Size consistency of a 2-RDM bound: 4 electrons in 4 orbitals of bicyclo[1.1.1]pentane with its C5–H12 and C5–H13 bonds stretched to 2.30 Å, far from the out-of-plane π and unpaired electrons of the radical cation of nitrous acid with its N–O1–H angle at 180°

A. Bicyclo[1.1.1]pentane (C₅H₈, SMILES C1C2CC1C2, with its heavy atoms numbered from the left), with its C5–H12 and C5–H13 bonds stretched from 1.09 to 2.30 Å. We keep 4 electrons in 4 localized RHF/6-31G orbitals, and freeze the other 34. Filled in the mean field: 1 = σ(C5–H12), 2 = σ(C5–H13). Empty: 3 = p(C5), 4 = σ*(H12–C5–H13).

B. HNO₂⁺, the radical cation of nitrous acid (SMILES ON=O, with its heavy atoms numbered from the left), with its N–O1–H angle set to 180°. Bond lengths in Å: O1–N 1.24; N–O3 1.14. We keep 5 electrons in 4 localized ROHF/cc-pVDZ orbitals of the doublet, and freeze the other 18. Filled in the mean field: 5 = π(N–O3), 6 = p(O1). Half filled: 7 = σ*(O1–N–O3). Empty: 8 = π*(N–O3).

H = Σ h_pq E_pq + ½ Σ (pq|rs)(E_pq E_rs − δ_qr E_ps), where E_pq = a_p†a_q + b_p†b_q, and a and b annihilate up and down electrons. Our bounds are for this finite model, defined by these rounded integrals, with h_pq = h_qp, (pq|rs) = (qp|rs) = (rs|pq) and all others zero. All energies are in millihartree.
h11 = −1283, h22 = −1283, h33 = −1149, h44 = −1144, h55 = −2716, h66 = −2625, h77 = −2575, h88 = −2387, h12 = −104, h13 = 75, h14 = 105, h23 = −75, h24 = 105, h56 = −116, h58 = −108, h68 = −49
(11|11) = 422, (11|22) = 258, (11|33) = 357, (11|44) = 350, (22|22) = 422, (22|33) = 357, (22|44) = 350, (33|33) = 485, (33|44) = 358, (44|44) = 381, (55|55) = 633, (55|66) = 310, (55|77) = 491, (55|88) = 565, (66|66) = 702, (66|77) = 394, (66|88) = 410, (77|77) = 575, (77|88) = 523, (88|88) = 587
(12|12) = 27, (13|13) = 61, (14|14) = 116, (23|23) = 61, (24|24) = 116, (34|34) = 67, (56|56) = 17, (57|57) = 19, (58|58) = 170, (67|67) = 11, (68|68) = 82, (78|78) = 34
(11|12) = 21, (11|13) = −11, (11|14) = 28, (11|23) = 20, (11|24) = −85, (11|34) = 70, (22|12) = 21, (22|13) = −20, (22|14) = −85, (22|23) = 11, (22|24) = 28, (22|34) = −70, (33|12) = 39, (33|13) = −70, (33|14) = −70, (33|23) = 70, (33|24) = −70, (44|12) = 15, (44|13) = 1, (44|14) = −18, (44|23) = −1, (44|24) = −18, (55|56) = −12, (55|58) = −63, (55|68) = 91, (66|56) = 11, (66|58) = 71, (66|68) = −124, (77|56) = 16, (77|58) = 43, (77|68) = 46, (88|56) = 16, (88|58) = 33, (88|68) = 63
(12|13) = −24, (12|14) = −38, (12|23) = 24, (12|24) = −38, (13|14) = 63, (13|23) = −23, (13|24) = 21, (13|34) = 3, (14|23) = −21, (14|24) = 2, (14|34) = 50, (23|24) = −63, (23|34) = 3, (24|34) = −50, (56|58) = 51, (56|68) = 8, (57|67) = 3, (57|78) = 11, (58|68) = −4, (67|78) = 6

A and B are so far apart that they don't interact, but we treat them as one system, with one electron removed, so N = 8. Does the error of a lower bound add over the two, and how cheaply can we bound the energy E of the lowest singlet to within 0.3, using no density matrix that covers a whole molecule? The variational 2-RDM (two-electron reduced density matrix) lower bound, or bootstrap, is a semidefinite program. Its unknowns are the one- and two-body moments (expectation values), and it minimizes ⟨H⟩ under conditions that the true state meets. The moments that it finds, the minimizer, need not be those of any state. They can be taken real, and averaged over spin rotations, the changes of orbitals' signs that leave H unchanged and a common phase of A's orbitals. We start with the sum rules ⟨N⟩ = 8, ⟨E_pq N⟩ = 8⟨E_pq⟩ and ⟨S²⟩ = 0, and with ⟨O†O⟩ ≥ 0 for every O that removes two electrons (the P condition), adds two (Q) or moves one (G). At each step we try further conditions, going on to larger ones, up to a limit, if none gains much. We shortlist them by their results, and from that list keep the cheapest that meets the target, or else the cheapest that gains at least three quarters as much as the best.

For orbital 1, say, α1 = a1†a1, β1 = b1†b1, α1′ = 1 − α1, n1 = E11, m1 = 2 − n1, q1 = n1 − 1, S1 is its spin, and z1, s1 and d1 project on zero, single and double occupation. A configuration lists the number of electrons in each orbital. The upper bound comes from a trial state, here the lowest singlet eigenvector, at −12093.961. Its main configurations, with their weights rounded down, are 21002210 38.9%, 12002210 38.9%, 20012210 3.7%, 02012210 3.7%, 10022210 3.0%, 01022210 3.0%. Numbers are computed in floating point unless they are called proved. Proved bounds are rounded outwards. Unproved energies and gains can be off by 1 in their last digit, as we round them so that they add up. Working uses the printed numbers, an expectation value given without working uses the unrounded moments, and a 0 may be a small number rounded.

The best way to share the electrons is A with 3 electrons and spin ½, at −3080.788, and B with 5 electrons and spin ½, at −9013.173. On each alone, P, Q and G leave gaps of 4.266 and 1.290, which add up to 5.556. H has no terms that link A and B, so equally good minimizers can differ in the moments that do, and a difference or violation there may cost no energy.

Step 1. P, Q and G give −12101.036, which leaves a gap of 7.075. We show a few of the moments, rounded, in units of 10⁻⁴. We mostly pick ones that differ a lot from the trial state's, or that a test below depends on.
moment | meaning | trial state | minimizer
d8 | π*(N–O3) of B doubly occupied | 374 | 401
n4m5 | electrons in σ*(H12–C5–H13) of A times holes in π(N–O3) of B | 167 | 1223
q1n4 | excess electrons in σ(C5–H12) of A times electrons in σ*(H12–C5–H13) of A | −722 | −921
S1·S8 | spin correlation of σ(C5–H12) of A and π*(N–O3) of B | −12 | −79
S4·S7 | spin correlation of σ*(H12–C5–H13) of A and σ*(O1–N–O3) of B | −531 | −227
S7·S8 | spin correlation of σ*(O1–N–O3) of B and π*(N–O3) of B | 6 | 154
E31E42 | electrons from σ(C5–H12) of A to p(C5) of A and from σ(C5–H13) of A to σ*(H12–C5–H13) of A | −74 | −693
Against the trial state, the minimizer changes the terms of H that move no electrons by +0.82. Among the others, it saves most on moving two electrons from σ(C5–H12) of A and σ(C5–H13) of A to p(C5) of A and σ*(H12–C5–H13) of A (−5.20), then a pair from σ(C5–H12) of A to σ*(H12–C5–H13) of A (−3.53), then a pair from σ(C5–H13) of A to σ*(H12–C5–H13) of A (−3.53).

From the trial state to the minimizer, A's mean number of electrons goes 3.0000 → 3.0094, its variance 0.0000 → 0.0028 and its squared spin 0.7500 → 0.7548. A's energy changes by −10.2265, and B's by +3.1519.

At each step we separately build a bound on each molecule's own energy, and may reserve a numbered test for one of them, even if other kinds of test promise more. To find the other numbered tests, we scan thousands of simple inequalities at the minimizer, and pick a few that it breaks, favouring short ones with a large estimated gain.

(1) An odd number of electrons in σ*(O1–N–O3) of B leaves a net spin. With Y = q7 and T = S7 − 2 S8, Y + 2Tz is odd, so its square is at least 1, and averaging over rotations gives 3Y² + 4T² ≥ 3.
⟨Y²⟩ = ⟨1 − s7⟩ = 10000 − 9990 = 10
⟨T²⟩ = ⟨¾ s7 + 3 s8 − 4 S7·S8⟩ = ¾(9990) + 3(26) − 4(154) = 6954.5
⟨3Y² + 4T² − 3⟩ = 3(10) + 4(6954.5) − 30000 = −2152, which is impossible. The trial state gives 369.

(2) The spin of π*(N–O3) of B can't pair fully with all the orbitals of A at once. They have spin j ≤ 2, and its product with a spin ½ is at least −(j + 1)/2. So S8·(S1 + S2 + S3 + S4) ≥ −(3/2) s8.
⟨(3/2) s8 + S1·S8 + S2·S8 + S3·S8 + S4·S8⟩ = (3/2)(26) + (−79) + (−79) + 7 + (−9) = −121, which is impossible. The trial state gives 31. Mixing in 121/152 ≈ 80% of the trial state would repair it, so alone it can close at most that much of the gap.

(3) Let F be the part of H on molecule A.
Diagonalizing it for each number of electrons and spin that can occur there, and rounding down to eighths, shows that F is at least: (0, 0) 0, (1, ½) −1457.375, (2, 0) −2408.25, (2, 1) −2369.75, (3, ½) −3080.875, (3, 3/2) −3013.875, (4, 0) −3431.875, (4, 1) −3374, (4, 2) −3277, (5, ½) −3329.5, (5, 3/2) −3196, (6, 0) −2915.375, (6, 1) −2914.125, (7, ½) −2126.25, (8, 0) −784.
With X = n1 + n2 + n3 + n4 − 3, it follows that F ≥ L = −3080.875 − 351 X. This is a subsystem constraint.
As plain numbers, the minimizer has ⟨F⟩ = −3091.01 and ⟨X⟩ = 0.0094, so ⟨F − L⟩ = −3091.01 + 3080.875 + 351(0.0094) ≈ −6.84, which is impossible. The trial state gives 0.09.

Erdahl's T1 condition is ⟨O†O + OO†⟩ ≥ 0 for any sum O of products of three annihilators. The three-body terms cancel. T2 is like T1, but for products of a creator followed by two annihilators. T2′ extends T2 by letting each of its two squares add its own single annihilators, on any of the same orbitals, to O. Braces limit O to some orbitals. Three sets in braces give the orbitals for each of O's three factors. We can ask that a few orbitals have a positive reduced density matrix, with only the electron numbers and spins that the other orbitals can complete. Its higher moments are new unknowns, shared with any other condition on those orbitals.
A condition's cost is its number of Lagrange multipliers: one for an equation or inequality, and r(r + 1)/2 for each spin block with r rows, which makes 6304 for P, Q and G. Its least eigenvalue is that of its matrix at the current minimizer, in the moments' units, with a row for each distinct product of operators. Its gain is the rise in the bound when we add it and solve again. A density matrix has a row for each allowed state. Higher moments are chosen to make the least eigenvalue as large as possible, even where kept conditions share them.
We usually include T1 or T2 on one whole molecule, drawn at random. To search for good orbitals for another condition, we estimate the gains of many choices, solve with up to three of the most promising, and list the best. Other candidates may just take the orbitals of a numbered test. In all we solve with 13 conditions, and list 9.
condition | cost | least eigenvalue | gain
(3) alone | 1 | – | 1.798
(2) alone | 1 | – | 0.493
density matrix of {7,8} | 15 | −74 | 0.629
density matrices of {1,7,8}, {2,7,8}, {4,7,8} and {5,7,8} | 420 | −21 | 1.217
T1 on {1,2,3,4,5} | 875 | −236 | 3.876
density matrix of {4,5,7,8} | 945 | −5.2 | 1.276
T1 on {1,3,5}{1,4,7}{2,4,8} | 1407 | −214 | 1.809
T2′ on {1,2,3}†{1,2,4}{2,3,4} | 1446 | −234 | 2.233
T2 on {1,2,3,4} | 2380 | −307 | 4.168
We keep T1 on {1,2,3,4,5}, and the gap falls to 3.199.

Step 2.
moment | meaning | trial state | minimizer
d8 | π*(N–O3) of B doubly occupied | 374 | 395
n4n8 | electrons in σ*(H12–C5–H13) of A times electrons in π*(N–O3) of B | 188 | 730
S6·S7 | spin correlation of p(O1) of B and σ*(O1–N–O3) of B | −1 | −82
S7·S8 | spin correlation of σ*(O1–N–O3) of B and π*(N–O3) of B | 6 | 165
E31E42 | electrons from σ(C5–H12) of A to p(C5) of A and from σ(C5–H13) of A to σ*(H12–C5–H13) of A | −74 | −402

A's mean number of electrons goes 3.0000 → 3.0046, its variance 0.0000 → 0.0017 and its squared spin 0.7500 → 0.7389. A's energy changes by −3.987, and B's by +0.788.

(4) An odd number of electrons in p(O1) of B and σ*(O1–N–O3) of B leaves a net spin. With Y = m6 − q7 and T = S6 + S7 − 2 S8, Y + 2Tz is odd, so 3Y² + 4T² ≥ 3.
⟨Y²⟩ = ⟨1 + m6 + 2 z6 − s7 − 2 m6q7⟩ = 10000 + 136 + 2(54) − 9977 − 2(25) = 217
⟨T²⟩ = ⟨¾ s6 + ¾ s7 + 3 s8 + 2 S6·S7 − 4 S6·S8 − 4 S7·S8⟩ = ¾(28) + ¾(9977) + 3(25) + 2(−82) − 4(−3) − 4(165) ≈ 6767
⟨3Y² + 4T² − 3⟩ = 3(217) + 4(6767) − 30000 = −2281, which is impossible. The trial state gives 867. So alone it can close at most 2281/3148 ≈ 72% of the gap.

(5) W = S3·S8 − 3 S7·S8 vanishes unless π*(N–O3) of B has an unpaired electron. If only orbital 3 has one too, W ≥ −¾, and if only 7 has, W ≥ −¾. If both have, W is −½ in the quartet and ½ ± ½√13 in the doublets. So, rounding down, W ≥ −(11/8) s8.
⟨(11/8) s8 + S3·S8 − 3 S7·S8⟩ = (11/8)(25) + (−2) − 3(165) ≈ −463, which is impossible. The trial state gives 35.

We solve with 14 conditions, and list 11.
condition | cost | least eigenvalue | gain
(4) alone | 1 | – | 0.422
(5) alone | 1 | – | 0.472
density matrix of {6,7,8} | 105 | −21 | 0.796
T2′ on {5,8}†{7}{5,8} | 115 | −247 | 0.922
T1 on {5,8}{5,6,7}{6,7,8} | 181 | −189 | 1.230
(5) for every choice of orbitals | 336 | – | 0.661
density matrices of {1,7,8}, {2,7,8}, {4,7,8} and {5,7,8} | 420 | −22 | 1.020
T1 on {4,5,6,7,8} | 875 | −189 | 1.244
density matrix of {4,5,7,8} | 945 | −5.4 | 1.027
T2 on {1,2,3,4} | 2380 | −46 | 0.861
T2 on {5,6,7,8} | 2380 | −259 | 1.698
We keep T2 on {5,6,7,8}, and the gap falls to 1.501.

Step 3.
moment | meaning | trial state | minimizer
m5n8 | holes in π(N–O3) of B times electrons in π*(N–O3) of B | 1365 | 1374
m6n8 | holes in p(O1) of B times electrons in π*(N–O3) of B | 169 | 187
q1n8 | excess electrons in σ(C5–H12) of A times electrons in π*(N–O3) of B | 288 | 2
q2n8 | excess electrons in σ(C5–H13) of A times electrons in π*(N–O3) of B | 288 | 2
E31E42 | electrons from σ(C5–H12) of A to p(C5) of A and from σ(C5–H13) of A to σ*(H12–C5–H13) of A | −74 | −387

A's mean number of electrons goes 3.0000 → 3.0022, its variance 0.0000 → 0.0007 and its squared spin 0.7500 → 0.7488. A's energy changes by −2.567, and B's by +1.066.

(6) X = m5 + m6 − n8, or 4 less the electrons in π(N–O3) of B, p(O1) of B and π*(N–O3) of B, takes integer values, so X² ≥ X.
⟨X⟩ = ⟨m5 + m6 − n8⟩ = 711 + 103 − 791 = 23
⟨X²⟩ = ⟨m5 + m6 + n8 + 2 z5 + 2 z6 + 2 d8 + 2 m5m6 − 2 m5n8 − 2 m6n8⟩ = 711 + 103 + 791 + 2(327) + 2(39) + 2(373) + 2(22) − 2(1374) − 2(187) = 5
⟨½X(X − 1)⟩ = ½(5) − ½(23) = −9, which is impossible. The trial state gives 0.

We solve with 9 conditions, and list 8.
condition | cost | least eigenvalue | gain
(6) alone | 1 | – | 0.063
density matrix of {1,2,3} | 105 | −1.4 | 0.228
density matrix of {5,6,8} | 105 | −0.34 | 0.141
T1 on {5,6}{5,7,8}{6,7,8} | 181 | −5.4 | 0.143
T1 on {5,6,7,8} | 220 | −5.4 | 0.144
density matrices of {1,2,3}, {1,3,7}, {2,3,7} and {5,6,8} | 420 | −1.4 | 0.348
T2′ on {1,2,3,4}†{4}{1,2,4} | 442 | −6.6 | 0.015
T1 on {4,5,6,7,8} | 875 | −13 | 0.144
We keep the density matrices of {1,2,3}, {1,3,7}, {2,3,7} and {5,6,8}, and the gap falls to 1.153.

Step 4.
moment | meaning | trial state | minimizer
n4m5 | electrons in σ*(H12–C5–H13) of A times holes in π(N–O3) of B | 167 | 703
n4n8 | electrons in σ*(H12–C5–H13) of A times electrons in π*(N–O3) of B | 188 | 708
q7n8 | excess electrons in σ*(O1–N–O3) of B times electrons in π*(N–O3) of B | 0 | −18
E87² | a pair from σ*(O1–N–O3) of B to π*(N–O3) of B | 0 | −16
E31E42 | electrons from σ(C5–H12) of A to p(C5) of A and from σ(C5–H13) of A to σ*(H12–C5–H13) of A | −74 | −332
Against the trial state, the minimizer changes the terms of H that move no electrons by 0.00. Among the others, it saves most on moving two electrons from σ(C5–H12) of A and σ(C5–H13) of A to p(C5) of A and σ*(H12–C5–H13) of A (−2.16), then two electrons from σ(C5–H12) of A to p(C5) of A and σ*(H12–C5–H13) of A (−0.85), then two electrons from σ(C5–H13) of A to p(C5) of A and σ*(H12–C5–H13) of A (−0.85).

A's mean number of electrons goes 3.0000 → 2.9999, its variance 0.0000 → 0.0003 and its squared spin 0.7500 → 0.7483. A's energy changes by −1.083, and B's by −0.070.

(7) An orbital that is empty or doubly occupied acts as a spin ½ (Anderson's pseudospin), which adding a pair flips. W = ¼[(n7 − 1)(n8 − 1) + (E78² + E87²)] is a product of the pseudospins of σ*(O1–N–O3) of B and π*(N–O3) of B. It is ¼ or −¾ if neither is singly occupied, and otherwise 0. So W ≥ −¾(1 − s7).
⟨¾(1 − s7) + W⟩ = ⟨¾ − ¼ q7 − ¾ s7 + ¼ q7n8 + ½ E87²⟩ = 7500 − ¼(11) − ¾(9984) + ¼(−18) + ½(−16) = −3.25, which is impossible. The trial state gives 0.

The Brillouin conditions are ⟨[H, E_pq]⟩ = 0, which holds in any eigenstate.
We solve with 14 conditions, and list 10.
condition | cost | least eigenvalue | gain
density matrix of {7,8} | 15 | −1.6 | 0.014
Brillouin conditions | 28 | – | 0.000
(7) for every choice of orbitals | 56 | – | 0.008
density matrix of {1,2,3} | 105 | 0 | 0.000
T1 on {5,6}{5,7,8}{6,7,8} | 181 | −3.4 | 0.029
T1 on {1,2,3,4} | 220 | 0 | 0.000
density matrices of {3,5,8}, {4,5,6} and {4,5,8} | 315 | −5.3 | 0.001
T1 on {4,5,6,7,8} | 875 | −30 | 0.035
density matrix of {4,5,6,8} | 945 | −2.0 | 0.000
T2′ on {1,2,3}†{1,2,4}{2,3,4} | 1446 | −25 | 0.323
The last addition has cut the gain of the density matrix of {1,2,3} from 0.228 to 0.000. We keep T2′ on {1,2,3}†{1,2,4}{2,3,4}, and the gap falls to 0.830.

Step 5.
moment | meaning | trial state | minimizer
q7 | excess electrons in σ*(O1–N–O3) of B | 0 | 12
n4m5 | electrons in σ*(H12–C5–H13) of A times holes in π(N–O3) of B | 167 | 684
n4n8 | electrons in σ*(H12–C5–H13) of A times electrons in π*(N–O3) of B | 188 | 701
q7n8 | excess electrons in σ*(O1–N–O3) of B times electrons in π*(N–O3) of B | 0 | −17
E41E32 | electrons from σ(C5–H12) of A to σ*(H12–C5–H13) of A and from σ(C5–H13) of A to p(C5) of A | 74 | 255

A's mean number of electrons goes 3.0000 → 2.9997, its variance 0.0000 → 0.0002 and its squared spin 0.7500 → 0.7485. A's energy changes by −0.643, and B's by −0.187.

(8) This tests a diagonal element of T1 on σ*(O1–N–O3) of B and π*(N–O3) of B, with u = a7b7a8, writing (u,v) for ⟨u†v + vu†⟩.
(u,u) = ⟨α7β7α8 + α7′β7′α8′⟩ = ⟨½ − ½ q7 − ½ s7 + ½ q7n8⟩ = 5000 − ½(12) − ½(9984) + ½(−17) = −6.5, which is impossible. The trial state gives 0.

We solve with 12 conditions, and list 9.
condition | cost | least eigenvalue | gain
T1 on {7}{7}{8} | 1 | −6.3 | 0.022
(8) alone | 1 | – | 0.022
density matrix of {7,8} | 15 | −1.6 | 0.022
density matrix of {4,5,8} | 105 | −4.6 | 0.000
T1 on {5,6,7,8} | 220 | −6.5 | 0.044
density matrices of {2,4,8}, {3,4,7} and {4,5,8} | 315 | −4.6 | 0.000
T1 on {4,5,6,7,8} | 875 | −34 | 0.044
T2′ on {4,6,8}†{4,5,8}{5,6,8} | 1446 | −28 | 0.000
T2 on {1,2,3,4} | 2380 | −15 | 0.375
We keep T2 on {1,2,3,4}, and the gap falls to 0.455.

Step 6.
moment | meaning | trial state | minimizer
n4m5 | electrons in σ*(H12–C5–H13) of A times holes in π(N–O3) of B | 167 | 502
n4n8 | electrons in σ*(H12–C5–H13) of A times electrons in π*(N–O3) of B | 188 | 560
q7n8 | excess electrons in σ*(O1–N–O3) of B times electrons in π*(N–O3) of B | 0 | −17
S6·S7 | spin correlation of p(O1) of B and σ*(O1–N–O3) of B | −1 | −9
E41E32 | electrons from σ(C5–H12) of A to σ*(H12–C5–H13) of A and from σ(C5–H13) of A to p(C5) of A | 74 | 178

A's mean number of electrons goes 3.0000 → 3.0001, its variance 0.0000 → 0.0002 and its squared spin 0.7500 → 0.7487. A's energy changes by −0.442, and B's by −0.013.

(9) An odd number of electrons in molecule B leaves a net spin. With Y = m5 + m6 − q7 − n8 and T = S5 + S6 + S7 + S8, Y + 2Tz is odd, so 3Y² + 4T² ≥ 3.
⟨Y²⟩ = ⟨1 + m5 + m6 + n8 + 2 z5 + 2 z6 − s7 + 2 d8 + 2 m5m6 − 2 m5q7 − 2 m5n8 − 2 m6q7 − 2 m6n8 + 2 q7n8⟩ = 10000 + 707 + 95 + 791 + 2(326) + 2(37) − 9986 + 2(375) + 2(20) − 2(−1) − 2(1369) − 2(−3) − 2(179) + 2(−17) = 1
⟨T²⟩ = ⟨¾ s5 + ¾ s6 + ¾ s7 + ¾ s8 + 2 S5·S6 + 2 S5·S7 + 2 S5·S8 + 2 S6·S7 + 2 S6·S8 + 2 S7·S8⟩ = ¾(54) + ¾(22) + ¾(9986) + ¾(41) + 2(−9) + 2(−25) + 2(−8) + 2(−9) + 2(1) + 2(6) ≈ 7489
⟨3Y² + 4T² − 3⟩ = 3(1) + 4(7489) − 30000 = −41, which is impossible. The trial state gives 0.

Doublet or quartet limits O to that spin.
We solve with 21 conditions, and list 12. From a long list like this one we also drop some at random, but never the best of all.
condition | cost | least eigenvalue | gain
(9) alone | 1 | – | 0.007
T1 on {5,6,7,8} | 220 | −6.5 | 0.028
density matrices of {1,2,8}, {1,4,8}, {2,4,8} and {4,5,8} | 420 | −6.6 | 0.000
T1 on {4,5,6,7,8} | 875 | −51 | 0.028
density matrix of {4,5,6,8} | 945 | −1.7 | 0.000
T2′ on {5,8}†{5,8}{1,2,4,5,8} | 1008 | −96 | 0.000
T2′ on {4,5,6,8}†{4}{1,2,5,6,8} | 1588 | −70 | 0.000
density matrices of {3,4,5,8} and {4,5,6,8} | 1890 | −1.7 | 0.000
T1 on {1,4,5,6,7,8} | 2695 | −57 | 0.028
T1 on {1,2,4,5,6,7,8} | 6958 | −78 | 0.028
all of T1 | 15792 | −78 | 0.029
quartet T2 | 25200 | −96 | 0.000
We keep T1 on {5,6,7,8}, and the gap falls to 0.427.

We stop here, at our limit of six steps.

In place of our additions, the density matrices of {1,2,3,4} and {5,6,7,8} would treat each molecule exactly, cost 1890 and leave 0.000. Since H conserves A's number of electrons, we could also fix it with further sum rules, and take the least of the bounds for all possible numbers. For those nearest the trial state's, P, Q and G alone then give −11685.648 for 2, −12099.521 for 3 and −11639.056 for 4.

Our six additions cost 7721, and fall short of the target. Leaving out each addition in turn would lose 0.346, 0.236, 0.062, 0.037, 0.359 and 0.028. For comparison, P, Q and G would leave 1.926 with all of T1 at a cost of 15792, or 0.239 with all of T2′ at a cost of 164856.

For the conditions that we kept, the Lagrange multipliers write H as a constant plus terms with nonnegative expectation values (a sum-of-squares certificate, too long to print). Rounding them and the trial state, checking in exact arithmetic and rounding the result outwards proves −12094.389 ≤ E ≤ −12093.961.
Evaluating the certificate in the trial state shows where the remaining gap is, rounded so as to add up: 0.022 in P, 0.091 in G, 0.113 in T1 on {1,2,3,4,5}, 0.024 in T2 on {5,6,7,8}, 0.002 in the density matrices of {1,2,3}, {1,3,7}, {2,3,7} and {5,6,8}, 0.029 in T2′ on {1,2,3}†{1,2,4}{2,3,4}, 0.145 in T2 on {1,2,3,4} and 0.001 in T1 on {5,6,7,8}. The other condition has under 0.001.